Testing a trial state with one node for a linear-plus-quadratic potential in three dimensions

(a) A particle in three dimensions has H = −∇² + V with V = r²/4 + 4r (ħ²/2m = 1). E₀ < E₁ < … are its levels among radial states. Here ∇²ψ = ψ″ + 2ψ′/r, with weight r². The state ψ = (r − 6/5)φ with φ = e^(−2r) has as many nodes as the eigenfunction of E₁, and mean energy C. Prove or refute the claim E₁ ≤ C.
(b) As in (a), with V = 4r² + 4r and ψ = (r − 5/6)φ.

Bounds are rounded outwards (lower ones down, upper ones up), and C is rounded towards E₁. Gaps and percentages come from the rounded numbers as printed.

(a) The variational principle covers the trial state only if it is orthogonal to the exact lowest state. Here ψ′/φ = 17/5 − 2r. Averaging over the normalized φ², ⟨rⁿ⁺¹⟩/⟨rⁿ⟩ = (n + 3)/4, so ⟨r⟩ = 3/4, ⟨r²⟩ = 3/4, ⟨r³⟩ = 15/16 and ⟨r⁴⟩ = 45/32. Then
  norm = ⟨r² − 12r/5 + 36/25⟩ = 3/4 − 9/5 + 36/25 = 39/100
  kinetic = ⟨4r² − 68r/5 + 289/25⟩ = 3 − 51/5 + 289/25 = 109/25
  potential = ⟨r⁴/4 + 17r³/5 − 231r²/25 + 144r/25⟩ = 45/128 + 51/16 − 693/100 + 108/25 = 2973/3200
so C = (109/25 + 2973/3200)/(39/100) = 16925/1248 > 13.56.

Let ξ = P exp(−∫W dr) have one node. States that vanish at ξ's node form a subspace of codimension one, on which Barta's argument works on each side, so E₁ ≥ inf U with U = Hξ/ξ = V + div W − W² + (2WP′ − ∇²P)/P and div W = W′ + 2W/r. W is chosen to cancel the pole, and primes mean d/dr. Take P = r − 1 and W = r/2 + 1/2. Then
  2WP′ − ∇²P = r + 1 − 2/r = (1 + 2/r)(r − 1)
  V + div W − W² = 7r/2 + 5/4 + 1/r
  U = 7r/2 + 9/4 + 3/r
  r(U − 26/3) = 7r²/2 − 77r/12 + 3 = (7/2)(r − 11/12)² + 17/288 ≥ 0
so E₁ ≥ 26/3 > 8.66.

A second Ritz value is always an upper bound. Take φ = r^(3/2) e^(−5r/2) and the orthogonal χ = (r − 6/5)φ. Matrix elements are taken as (g, Hh) = ∫(g′h′ + Vgh). Averaging over the normalized φ², ⟨rⁿ⁺¹⟩/⟨rⁿ⟩ = (n + 6)/5, so ⟨1/r²⟩ = 5/4, ⟨1/r⟩ = 1, ⟨r⟩ = 6/5, ⟨r²⟩ = 42/25, ⟨r³⟩ = 336/125 and ⟨r⁴⟩ = 3024/625. Then
  (φ, Hφ) = ⟨r²/4 + 4r + 25/4 − 15/(2r) + 9/(4r²)⟩ = 21/50 + 24/5 + 25/4 − 15/2 + 45/16 = 2713/400
  (φ, Hχ) = ⟨r³/4 + 37r²/10 + 29r/20 − 35/2 + 51/(4r) − 27/(10r²)⟩ = 84/125 + 777/125 + 87/50 − 35/2 + 51/4 − 27/8 = 503/1000
  (χ, Hχ) = ⟨r⁴/4 + 17r³/5 − 299r²/100 − 1087r/50 + 157/4 − 99/(5r) + 81/(25r²)⟩ = 756/625 + 5712/625 − 6279/1250 − 3261/125 + 157/4 − 99/5 + 81/20 = 1711/625
  ‖χ‖² = ⟨r² − 12r/5 + 36/25⟩ = 42/25 − 72/25 + 36/25 = 6/25
The Ritz values solve (E − 2713/400)(E − 1711/150) = 253009/240000, so E₀ ≤ 21827/2400 − √((5549/2400)² + 253009/240000) < 6.57 and E₁ ≤ 21827/2400 + √((5549/2400)² + 253009/240000) < 11.63. That is less than C, so the claim is true here.

So 8.66 ≤ E₁ ≤ 11.63, a gap of 60% of the spacing E₁ − E₀ (4.95). Numerically (uncertified) E₁ ≈ 11.123. On the same scale the lower bound misses it by 50%, and the upper by 10%.

(b) Here ψ′/φ = 8/3 − 2r. Averaging over the normalized φ², ⟨rⁿ⁺¹⟩/⟨rⁿ⟩ = (n + 3)/4, so ⟨r⟩ = 3/4, ⟨r²⟩ = 3/4, ⟨r³⟩ = 15/16 and ⟨r⁴⟩ = 45/32. Then
  norm = ⟨r² − 5r/3 + 25/36⟩ = 3/4 − 5/4 + 25/36 = 7/36
  kinetic = ⟨4r² − 32r/3 + 64/9⟩ = 3 − 8 + 64/9 = 19/9
  potential = ⟨4r⁴ − 8r³/3 − 35r²/9 + 25r/9⟩ = 45/8 − 5/2 − 35/12 + 25/12 = 55/24
so C = (19/9 + 55/24)/(7/36) = 317/14 > 22.64.

Take P = r − 18/25 and W = 625r/324. Then
  2WP′ − ∇²P = 625r/162 − 2/r = (625/162 + 25/(9r))(r − 18/25)
  V + div W − W² = 29279r²/104976 + 4r + 625/108
  U = 29279r²/104976 + 4r + 3125/324 + 25/(9r)
  r(U − 65/4) = 29279r³/104976 + 4r² − 535r/81 + 25/9 = (11449/2916)(r − 90/107)² + 29279r³/104976 + 215r²/2916 ≥ 0
so E₁ ≥ 65/4 = 16.25.

Take φ = r² e^(−4r) and the orthogonal χ = (r − 7/8)φ. Averaging over the normalized φ², ⟨rⁿ⁺¹⟩/⟨rⁿ⟩ = (n + 7)/8, so ⟨1/r²⟩ = 32/15, ⟨1/r⟩ = 4/3, ⟨r⟩ = 7/8, ⟨r²⟩ = 7/8, ⟨r³⟩ = 63/64 and ⟨r⁴⟩ = 315/256. Then
  (φ, Hφ) = ⟨4r² + 4r + 16 − 16/r + 4/r²⟩ = 7/2 + 7/2 + 16 − 64/3 + 128/15 = 51/5
  (φ, Hχ) = ⟨4r³ + r²/2 + 25r/2 − 34 + 20/r − 7/(2r²)⟩ = 63/16 + 7/16 + 175/16 − 34 + 80/3 − 112/15 = 41/80
  (χ, Hχ) = ⟨4r⁴ − 3r³ + 193r²/16 − 783r/16 + 225/4 − 91/(4r) + 49/(16r²)⟩ = 315/64 − 189/64 + 1351/128 − 5481/128 + 225/4 − 91/3 + 98/15 = 689/320
  ‖χ‖² = ⟨r² − 7r/4 + 49/64⟩ = 7/8 − 49/32 + 49/64 = 7/64
The Ritz values solve (E − 51/5)(E − 689/35) = 1681/700, so E₀ ≤ 523/35 − √((166/35)² + 1681/700) < 9.96 and E₁ ≤ 523/35 + √((166/35)² + 1681/700) < 19.94. That is less than C, so the claim is true here.

So 16.25 ≤ E₁ ≤ 19.94, a gap of 38% of the spacing E₁ − E₀ (9.60). Numerically (uncertified) E₁ ≈ 18.605. On the same scale the lower bound misses it by 25%, and the upper by 14%.